Bounding H² instead of H: eight Pauli strings on five qubits

Each site has a spin ½ with Pauli matrices X, Y, Z, and a string is a product of these. Enclose the lowest eigenvalue E₀ of
  (a) H = 3Z₃ − 2Z₂Z₄ − 3Z₂Y₄ − Z₂X₅ − 2X₃Y₄ − 3Y₁Y₂Y₄ − Z₂X₄Z₅ − 2X₃Z₄Z₅
  (b) H = −Z₃ − Z₂Z₄ − Z₂Y₄ + 2Z₂X₅ + X₃Y₄ − Y₁Y₂Y₄ + Z₂X₄Z₅ − 2X₃Z₄Z₅

Bounds are rounded outwards (lower ones down, upper ones up). Percentages come from the rounded numbers as printed.

(a) A sum Σ aP of mutually anticommuting strings squares to Σ a², so it is at least −√(Σ a²). Splitting the terms into such groups,
  3Z₃ − 2X₃Y₄ − 2X₃Z₄Z₅ ≥ −√(9 + 4 + 4) = −√17
  −2Z₂Z₄ − 3Z₂Y₄ − Z₂X₄Z₅ ≥ −√(4 + 9 + 1) = −√14
  −3Y₁Y₂Y₄ − Z₂X₅ ≥ −√(9 + 1) = −√10
and E₀ ≥ −√10 − √14 − √17 ≥ −11.0271.

In H², only commuting pairs leave cross terms:
  2(3Z₃)(−2Z₂Z₄) = −12Z₂Z₃Z₄
  2(3Z₃)(−3Z₂Y₄) = −18Z₂Z₃Y₄
  2(3Z₃)(−Z₂X₅) = −6Z₂Z₃X₅
  2(3Z₃)(−3Y₁Y₂Y₄) = −18Y₁Y₂Z₃Y₄
  2(3Z₃)(−Z₂X₄Z₅) = −6Z₂Z₃X₄Z₅
  2(−2Z₂Z₄)(−Z₂X₅) = 4Z₄X₅
  2(−2Z₂Z₄)(−3Y₁Y₂Y₄) = −12Y₁X₂X₄
  2(−2Z₂Z₄)(−2X₃Z₄Z₅) = 8Z₂X₃Z₅
  2(−3Z₂Y₄)(−Z₂X₅) = 6Y₄X₅
  2(−3Z₂Y₄)(−2X₃Y₄) = 12Z₂X₃
  2(−Z₂X₅)(−2X₃Y₄) = 4Z₂X₃Y₄X₅
  2(−2X₃Y₄)(−3Y₁Y₂Y₄) = 12Y₁Y₂X₃
  2(−3Y₁Y₂Y₄)(−Z₂X₄Z₅) = 6Y₁X₂Z₄Z₅
So H² = 41 − 12Z₂Z₃Z₄ − 18Z₂Z₃Y₄ − 6Z₂Z₃X₅ − 18Y₁Y₂Z₃Y₄ − 6Z₂Z₃X₄Z₅ + 4Z₄X₅ − 12Y₁X₂X₄ + 8Z₂X₃Z₅ + 6Y₄X₅ + 12Z₂X₃ + 4Z₂X₃Y₄X₅ + 12Y₁Y₂X₃ + 6Y₁X₂Z₄Z₅.

Grouping again,
  12Z₂X₃ + 12Y₁Y₂X₃ − 12Y₁X₂X₄ + 6Y₁X₂Z₄Z₅ ≤ √(144 + 144 + 144 + 36) = 6√13
  −12Z₂Z₃Z₄ + 6Y₄X₅ + 8Z₂X₃Z₅ ≤ √(144 + 36 + 64) = 2√61
  −18Z₂Z₃Y₄ − 18Y₁Y₂Z₃Y₄ + 4Z₄X₅ ≤ √(324 + 324 + 16) = 2√166
  −6Z₂Z₃X₅ + 4Z₂X₃Y₄X₅ − 6Z₂Z₃X₄Z₅ ≤ √(36 + 16 + 36) = 2√22
Thus H² ≤ 41 + 6√13 + 2√22 + 2√61 + 2√166 and E₀ ≥ −10.6491.

For an upper bound, start from the uniform mixture with Z₃ = −1, Z₂Z₄ = Y₁Y₂Y₄ = 1. With c = cos θ and s = sin θ, U = exp(iθG/2) has U†PU = cP + i·sPG if P anticommutes with G. Apply U in turn for
  G = X₄, c₁ = 15/17, s₁ = 8/17
  G = Y₃Y₄, c₂ = 12/13, s₂ = 5/13
  G = Y₃Z₄Z₅, c₃ = 24/25, s₃ = 7/25
  G = Y₄Z₅, c₄ = 12/13, s₄ = −5/13
Only products of the fixed strings have nonzero means in the starting state, so ⟨Z₃⟩ = −c₂c₃ = −288/325, ⟨Z₂Z₄⟩ = c₁c₂c₄ = 2160/2873, ⟨Z₂Y₄⟩ = s₁c₃ = 192/425, ⟨Z₂X₅⟩ = 0, ⟨X₃Y₄⟩ = s₂ = 5/13, ⟨Y₁Y₂Y₄⟩ = c₁c₃ = 72/85, ⟨Z₂X₄Z₅⟩ = −c₁c₂s₄ = 900/2873, ⟨X₃Z₄Z₅⟩ = c₂s₃c₄ = 1008/4225. This gives ⟨H⟩ = 3·(−288/325) − 2·(2160/2873) − 3·(192/425) − 2·(5/13) − 3·(72/85) − 900/2873 − 2·(1008/4225) ≤ −9.6182.

Hence −10.6491 ≤ E₀ ≤ −9.6182, a gap of 11% of the trial energy's depth below the spectrum's mean (at 0). Numerically (uncertified) E₀ ≈ −10.1140, so the lower bound has 52% of the slack.

(b) Grouping the terms,
  −Z₃ + X₃Y₄ ≥ −√(1 + 1) = −√2
  −Z₂Z₄ − Z₂Y₄ + Z₂X₄Z₅ ≥ −√(1 + 1 + 1) = −√3
  −Y₁Y₂Y₄ + 2Z₂X₅ − 2X₃Z₄Z₅ ≥ −√(1 + 4 + 4) = −3
and E₀ ≥ −3 − √2 − √3 ≥ −6.1463.

The cross terms are
  2(−Z₃)(−Z₂Z₄) = 2Z₂Z₃Z₄
  2(−Z₃)(−Z₂Y₄) = 2Z₂Z₃Y₄
  2(−Z₃)(2Z₂X₅) = −4Z₂Z₃X₅
  2(−Z₃)(−Y₁Y₂Y₄) = 2Y₁Y₂Z₃Y₄
  2(−Z₃)(Z₂X₄Z₅) = −2Z₂Z₃X₄Z₅
  2(−Z₂Z₄)(2Z₂X₅) = −4Z₄X₅
  2(−Z₂Z₄)(−Y₁Y₂Y₄) = −2Y₁X₂X₄
  2(−Z₂Z₄)(−2X₃Z₄Z₅) = 4Z₂X₃Z₅
  2(−Z₂Y₄)(2Z₂X₅) = −4Y₄X₅
  2(−Z₂Y₄)(X₃Y₄) = −2Z₂X₃
  2(2Z₂X₅)(X₃Y₄) = 4Z₂X₃Y₄X₅
  2(X₃Y₄)(−Y₁Y₂Y₄) = −2Y₁Y₂X₃
  2(−Y₁Y₂Y₄)(Z₂X₄Z₅) = −2Y₁X₂Z₄Z₅
So H² = 14 + 2Z₂Z₃Z₄ + 2Z₂Z₃Y₄ − 4Z₂Z₃X₅ + 2Y₁Y₂Z₃Y₄ − 2Z₂Z₃X₄Z₅ − 4Z₄X₅ − 2Y₁X₂X₄ + 4Z₂X₃Z₅ − 4Y₄X₅ − 2Z₂X₃ + 4Z₂X₃Y₄X₅ − 2Y₁Y₂X₃ − 2Y₁X₂Z₄Z₅.

Grouping again,
  −2Z₂X₃ − 2Y₁Y₂X₃ − 2Y₁X₂Z₄Z₅ ≤ √(4 + 4 + 4) = 2√3
  −2Y₁X₂X₄ − 4Z₄X₅ − 4Y₄X₅ + 4Z₂X₃Z₅ ≤ √(4 + 16 + 16 + 16) = 2√13
  2Z₂Z₃Y₄ + 2Y₁Y₂Z₃Y₄ ≤ √(4 + 4) = 2√2
  −4Z₂Z₃X₅ + 4Z₂X₃Y₄X₅ − 2Z₂Z₃X₄Z₅ ≤ √(16 + 16 + 4) = 6
  2Z₂Z₃Z₄ ≤ 2
Thus H² ≤ 22 + 2√2 + 2√3 + 2√13 and E₀ ≥ −5.9585.

For an upper bound, take these blocks side by side (unnormalized, with Z = 1 on ↑):
  |↑↑⟩ + 7|↓↓⟩ on sites 1 and 2, with ⟨Z₂⟩ = −24/25, ⟨Y₁Y₂⟩ = −7/25
  3i|↑↑↑⟩ + (−1 + 3i)|↑↑↓⟩ + (5 + i)|↑↓↑⟩ + 6|↑↓↓⟩ + 2i|↓↑↑⟩ + i|↓↑↓⟩ + 3|↓↓↓⟩ on sites 3, 4 and 5, with ⟨Z₃⟩ = 67/95, ⟨Y₄⟩ = −72/95, ⟨Z₄⟩ = −47/95, ⟨X₅⟩ = 82/95, ⟨X₃Y₄⟩ = −10/19, ⟨X₄Z₅⟩ = 18/95, ⟨X₃Z₄Z₅⟩ = 42/95
A term's mean is the product of its parts' means in the blocks. This gives ⟨H⟩ = −67/95 − (−24/25)·(−47/95) − (−24/25)·(−72/95) + 2·(−24/25)·(82/95) − 10/19 − (−7/25)·(−72/95) + (−24/25)·(18/95) − 2·(42/95) ≤ −5.3696.

Hence −5.9585 ≤ E₀ ≤ −5.3696, a gap of 11% of the trial energy's depth below the spectrum's mean (at 0). Numerically E₀ ≈ −5.6330, so the lower bound has 55% of the slack.